Magnetization curves of an Ising model on the maple-leaf lattice, with J₁, J₁′, J₁″ and J₂′

The infinite maple-leaf lattice consists of the integer points (x, y) with x + 3y not divisible by 7, with metric R² = x² + xy + y². Each site has a spin σ = ±1, and H = Σ J σᵢσⱼ, counting each pair once, with couplings labelled by symmetry class.

class | R² | example | pairs per site
1 | 1 | (1,0) to (2,0) | 1
1′ | 1 | (1,0) to (0,1) | 1
1″ | 1 | (0,1) to (1,1) | 1/2
2′ | 3 | (2,0) to (0,1) | 1

Bound the least energy per site E₀ at each magnetization M from 0 to 1, for (J₁, J₁′, J₁″, J₂′) = (10, 3, 9, 10), (5, 1, 5, 1), (6, 6, 2, 1), (5, 1, 2, 1) and (5, 2, 3, 1).

With spatial averages M = ⟨σ⟩ and C = ⟨σᵢσⱼ⟩, the energy per site is E = J₁C₁ + J₁′C₁′ + (1/2)J₁″C₁″ + J₂′C₂′. An inequality that holds in every state of a small cluster can be averaged over all the cluster's symmetry images. That makes it a linear constraint on these moments in any configuration, periodic or not. Below, a, b, c, … are the values on a cluster's sites, in order, and brackets give the classes of their pairs. Coexisting domains of two structures attain the chord between their points (M, E). Kanamori's method proves a chord to be E₀ by writing E minus the chord as a sum of nonnegative terms.

For (10, 3, 9, 10), E = 10C₁ + 3C₁′ + (9/2)C₁″ + 10C₂′. A search of periodic cells suggests these structures, with moments (M, C₁, C₁′, C₁″, C₂′):
I: σ = −1 only where 2x − y ≡ 1, 3, 4, 6, 9, 12 mod 14 (12-site cell); (0, −1/3, 1/3, 1/3, −1); E = −65/6
II: σ = −1 only where 2x − y ≡ 1, 3, 6, 9, 12, 15, 18, 20 mod 21 (18-site cell); (1/9, −1/3, 1/9, 1/9, −7/9); E = −185/18
III: σ = −1 only where x + 3y ≡ 1, 3, 6, 10, 12, 16, 18, 22, 25, 27 mod 28 (24-site cell); (1/6, 0, −1/3, −1/3, −2/3); E = −55/6
IV: σ = −1 only where 2x − y ≡ 1, 4, 6, 10, 12, 16, 18 mod 21 (18-site cell); (2/9, 1/9, −1/3, −5/9, −5/9); E = −143/18
V: σ = −1 only where x − 4y ≡ 1, 4, 5, 16, 17, 20 mod 21 (18-site cell); (1/3, −1/3, 1, −1/3, −1/3); E = −31/6
VI: σ = −1 only at (0,−1), (2,−1), (0,1), (2,1), (0,3), (0,5), with periods (6,−2), (2,4) (24-site cell); (1/2, 0, 0, 0, 0); E = 0
VII: σ = +1 everywhere; (1, 1, 1, 1, 1); E = 55/2

On the pair a (2,0), b (0,1) [in class 2′], L₁ = ⟨(1−a)(1−b)⟩ = 1 − 2M + C₂′ ≥ 0.
On the triangle a (2,0), b (0,1), c (1,1) [ac in class 1; bc in 1″; ab in 2′], ⟨(a+b+c)²⟩ = 3 + 2C₁ + 2C₁″ + 2C₂′ ≥ 1, as the sum is odd, so L₂ = 1 + C₁ + C₁″ + C₂′ ≥ 0.
On (1,0), (2,0), (0,1) [ab in 1; ac in 1′; bc in 2′], (a+b+c)² ≥ 1 gives L₃ = 1 + C₁ + C₁′ + C₂′ ≥ 0.
On (1,0), (2,0), (1,1) [all pairs in class 1], (a+b+c)² ≥ 1 gives L₄ = 1 + 3C₁ ≥ 0.
Chord I–II is exact, as E − (5M − 65/6) = (5/2)L₁ + (9/2)L₂ + 3L₃ + (5/6)L₄ ≥ 0.
On the rhombus a (1,0), b (2,0), c (0,1), d (1,1) [ab, ad, bd in 1; ac in 1′; cd in 1″; bc in 2′], ⟨(a+b+c+d−1)²⟩ = 5 − 8M + 6C₁ + 2C₁′ + 2C₁″ + 2C₂′ ≥ 1, so L₅ = 2 − 4M + 3C₁ + C₁′ + C₁″ + C₂′ ≥ 0.
Chord II–III is exact, as E − (20M − 25/2) = 5L₁ + 2L₂ + (1/2)L₃ + (5/2)L₅ ≥ 0.
On (0,1), (1,1) [in class 1″], L₆ = ⟨(1−a)(1−b)⟩ = 1 − 2M + C₁″ ≥ 0.
Chord III–IV is not proved: E − (22M − 129/10) = (27/5)L₁ + (8/5)L₂ + (3/10)L₃ + (27/10)L₅ + (1/5)L₆ ≥ 0 falls 1/15 short, at moments (1/5, 1/5, −3/5, −3/5, −3/5) for which no structure was found.
Chord IV–V is exact, as E − (25M − 27/2) = 6L₁ + L₂ + 3L₅ + (1/2)L₆ ≥ 0.
On (1,0), (2,0) [in class 1], L₇ = ⟨(1−a)(1−b)⟩ = 1 − 2M + C₁ ≥ 0.
Chord V–VI is exact, as E − (31M − 31/2) = 7L₁ + 3L₅ + (3/2)L₆ + L₇ ≥ 0.
On (1,0), (0,1) [in class 1′], L₈ = ⟨(1−a)(1−b)⟩ = 1 − 2M + C₁′ ≥ 0.
Chord VI–VII is exact, as E − (55M − 55/2) = 10L₁ + (9/2)L₆ + 10L₇ + 3L₈ ≥ 0.

So in a field, with energy E − hM, M = 0 for 0 < h < 5, M = 1/9 for 5 < h < 20, M = 1/3 for 25 < h < 31, M = 1/2 for 31 < h < 55 and M = 1 for h > 55. This leaves out the structures next to an unproved chord. A linear program at fixed M also bounds E₀, starting from the range that the one-site moment leaves each term alone (Fréchet's inequalities). The table gives its bound at the M of I, II, III, IV, V and VI as larger clusters are admitted, and the worst gap there, relative to the 65/6 by which I beats a random arrangement with the same M, which has E = 0.

M | 0 | 1/9 | 1/6 | 2/9 | 1/3 | 1/2 | gap
each term alone (Fréchet) | −55/2 | −385/18 | −55/3 | −275/18 | −55/6 | 0 | 154%
plus L on ≤ 3 sites | −65/6 | −185/18 | −10 | −175/18 | −55/6 | 0 | 37%
plus L on ≤ 4 sites | −65/6 | −185/18 | −55/6 | −143/18 | −31/6 | 0 | 0

For (5, 1, 5, 1), E = 5C₁ + C₁′ + (5/2)C₁″ + C₂′. The candidates are:
VIII: σ = −1 only where 2x − y ≡ 1, 2, 3 mod 7 (6-site cell); (0, −1/3, 1/3, −1, 1/3); E = −7/2
IX: σ = −1 only where x − 4y ≡ 1, 3, 5, 8, 11, 12, 18, 20 mod 21 (18-site cell); (1/9, −1/3, 1/9, −7/9, 1/9); E = −61/18
X: σ = −1 only where x − y ≡ 0 mod 3 (18-site cell); (1/3, −1/3, −1/3, −1/3, 1); E = −11/6
VI: M = 1/2, E = 0
VII: M = 1, E = 19/2

On (1,0), (0,1), (1,1) [ac in 1; ab in 1′; bc in 1″], (a+b+c)² ≥ 1 gives L₉ = 1 + C₁ + C₁′ + C₁″ ≥ 0.
Chord VIII–IX is exact, as E − (M − 7/2) = L₂ + L₄ + (1/2)L₆ + L₉ ≥ 0.
Chord IX–X is exact, as E − (7M − 25/6) = (2/3)L₄ + L₅ + (3/2)L₆ ≥ 0.
Chord X–VI is exact, as E − (11M − 11/2) = L₅ + (3/2)L₆ + 2L₇ ≥ 0.
Chord VI–VII is exact, as E − (19M − 19/2) = L₁ + (5/2)L₆ + 5L₇ + L₈ ≥ 0.
So M = 0 for 0 < h < 1, M = 1/9 for 1 < h < 7, M = 1/3 for 7 < h < 11, M = 1/2 for 11 < h < 19 and M = 1 for h > 19. At M = 1/9 the linear program's bound, with Fréchet's inequalities always kept, drops from −61/18 to −77/18 without L₄. No other single L matters there.

For (6, 6, 2, 1), E = 6C₁ + 6C₁′ + C₁″ + C₂′. The candidates are:
XI: σ = −1 only where 2x − y ≡ 1, 2, 5, 6, 10, 11 mod 14 (12-site cell); (0, −1/3, −1, 1/3, 1/3); E = −22/3
XII: σ = −1 only where 2x − y ≡ 1, 2, 6, 8, 12, 13, 17, 18 mod 21 (18-site cell); (1/9, −1/3, −7/9, 1/9, 1/9); E = −58/9
XIII: σ = −1 only where 2x − y ≡ 2, 5 mod 7 (6-site cell); (1/3, −1/3, −1/3, 1, −1/3); E = −10/3
VI: M = 1/2, E = 0
VII: M = 1, E = 14

Chord XI–XII is exact, as E − (8M − 22/3) = L₃ + (4/3)L₄ + 4L₈ + L₉ ≥ 0.
Chord XII–XIII is exact, as E − (14M − 8) = L₄ + L₅ + 5L₈ ≥ 0.
Chord XIII–VI is exact, as E − (20M − 10) = L₅ + 3L₇ + 5L₈ ≥ 0.
Chord VI–VII is exact, as E − (28M − 14) = L₁ + L₆ + 6L₇ + 6L₈ ≥ 0.
So M = 0 for 0 < h < 8, M = 1/9 for 8 < h < 14, M = 1/3 for 14 < h < 20, M = 1/2 for 20 < h < 28 and M = 1 for h > 28. At M = 0 the linear program's bound drops from −22/3 to −8 without L₃, −10 without L₄ and −8 without L₉. No other single L matters there.

For (5, 1, 2, 1), E = 5C₁ + C₁′ + C₁″ + C₂′. The candidates are:
XIV: σ = −1 only where y ≡ 0 mod 2 (12-site cell); (0, −1/3, −1/3, −1/3, −1/3); E = −8/3
XIII: M = 1/3, E = −4/3
VI: M = 1/2, E = 0
VII: M = 1, E = 8

Chord XIV–XIII is exact, as E − (4M − 8/3) = (2/3)L₄ + L₅ ≥ 0.
Chord XIII–VI is exact, as E − (8M − 4) = L₅ + 2L₇ ≥ 0.
Chord VI–VII is exact, as E − (16M − 8) = L₁ + L₆ + 5L₇ + L₈ ≥ 0.
So M = 0 for 0 < h < 4, M = 1/3 for 4 < h < 8, M = 1/2 for 8 < h < 16 and M = 1 for h > 16. At M = 0 the linear program's bound drops from −8/3 to −4 without L₄. No other single L matters there.

For (5, 2, 3, 1), E = 5C₁ + 2C₁′ + (3/2)C₁″ + C₂′. The candidates are:
XIV: M = 0, E = −19/6
XII: M = 1/9, E = −53/18
X: M = 1/3, E = −11/6
VI: M = 1/2, E = 0
VII: M = 1, E = 19/2

Chord XIV–XII is exact, as E − (2M − 19/6) = (1/2)L₃ + (2/3)L₄ + (1/2)L₅ + L₉ ≥ 0.
Chord XII–X is exact, as E − (5M − 7/2) = (1/2)L₄ + L₅ + (1/2)L₈ + (1/2)L₉ ≥ 0.
Chord X–VI is exact, as E − (11M − 11/2) = L₅ + (1/2)L₆ + 2L₇ + L₈ ≥ 0.
Chord VI–VII is exact, as E − (19M − 19/2) = L₁ + (3/2)L₆ + 5L₇ + 2L₈ ≥ 0.
So M = 0 for 0 < h < 2, M = 1/9 for 2 < h < 5, M = 1/3 for 5 < h < 11, M = 1/2 for 11 < h < 19 and M = 1 for h > 19. At M = 0 the linear program's bound drops from −19/6 to −7/2 without L₃, −9/2 without L₄ and −25/6 without L₉. No other single L matters there.

The searches whose results were kept took 0.04 s, with candidate clusters and inequalities already listed.